Delsarte–Yudin bounds for 9 pure states on ℂP³ with the Riesz repulsion 1/r^(3/2)

N = 9 pure states of a system with 4 levels act as classical particles. Unit vectors x and y have the distance r = √(1 − |⟨x,y⟩|²). The energy E sums 1/r^(3/2) over all 36 pairs, and E₀ is its minimum.

Bounds are rounded outwards (lower ones down, upper ones up). Gaps come from the printed bounds.

With t = |⟨x,y⟩|², a pair has f(t) = 1/(1 − t)^(3/4). The zonal polynomials of ℂP³ are P₁ = (4t − 1)/3, P₂ = (15t² − 10t + 1)/6, P₃ = (56t³ − 63t² + 18t − 1)/10, P₄ = (210t⁴ − 336t³ + 168t² − 28t + 1)/15, … By the addition theorem, each structure factor S_k = 1 + (2/9) Σ_pairs P_k(t) is a sum of squares. For h = Σ c_k P_k,
E = 40.5 c₀ − 4.5 h(1) + Σ_pairs (f − h) + 4.5 Σ_(k≥1) c_k S_k,
so E₀ ≥ 40.5 c₀ − 4.5 h(1) if h ≤ f and c₁, c₂, … ≥ 0.

Where should h touch f? The uniform moments are ⟨t^j⟩ = 1/4, 1/10, … If S₁ to S_m vanished, a particle's 8 partners would have Σ t^j = 9⟨t^j⟩ − 1 = 5/4, −1/10, … up to j = m. Rule m, the Gauss or Radau quadrature for these sums, puts w partners at each root t of a polynomial. As f's derivatives are nonnegative, its Hermite interpolant there is an h ≤ f. Each has c_k ≥ 0, and proves E₀ ≥ 4.5 Σ w f. The last column is the rule's own 1 + Σ w P_(m+1)(t), which no real configuration can make negative. All entries are calculated from the unrounded t and w.
m | polynomial | t (w) | f(t) | lower bound | S_(m+1)
1 | 32t − 5 | 5/32 (8) | 1.136 | 40.8923 | 0.74
At m = 2, the rule has a root outside (0, 1). Rule 1 has S₃ = 1.4, S₄ = 0.77, S₅ = 1.0, S₆ = 1.1, S₇ = 0.92, and nothing negative up to k = 12, so by duality those degrees add nothing.

The tangent at t = 0.15 is, to 5 decimals,
h = 1.12963 + 0.99673(t − 0.15)
= 0.98012 + 0.99673t
= 1.2293 + 0.74755 P₁.
Here f − h = (t − 0.15)² f⁽²⁾(ξ)/2 ≥ 0, h(1) = 1.97685 and E₀ ≥ 40.890.

The best of 1000 numerical descents has, numerically, 2 kinds of site (6 + 3). Its pairs lie at t = 0.077 (×3), 0.155 (×3), 0.162 (×18), 0.168 (×12), where f = 1.062, 1.135, 1.142, 1.148 (at the unrounded t). Its verified energy gives 40.8923 ≤ E₀ ≤ 40.9177. Random positions average 48.000, so the correlation energy (the amount that the upper bound saves) is 7.082. Relative to the correlation energy, the gap is 0.36% at degree 1.

Of the remaining gap of 0.0254, Σ (f − h) supplies 82.6% (all shares are uncertified, and from unrounded values). Here the trial's pairs are assigned to the relaxed optimum's nearest shell in t:
r | partners, relaxed | partners, trial | share of gap
0.919 | 8.00 | 8 | 82.6%
The S_k supply 17.4%. Forbidding P_k at degree 1 adds the last column to the relative gap. A 0 means zero within the solvers' tolerance.
k | c_k | relaxed S_k | trial S_k | share of gap | loss
1 | 0.757 | 0 | 0.0013 | 17.4% | 69%

No slack term can exceed the gap, so a ground state has every r ≥ 0.83 (by interval bounds on the last f − h; the trial's least is 0.912) and S₁ ≤ 0.0254/(4.5c₁) ≤ 0.0075.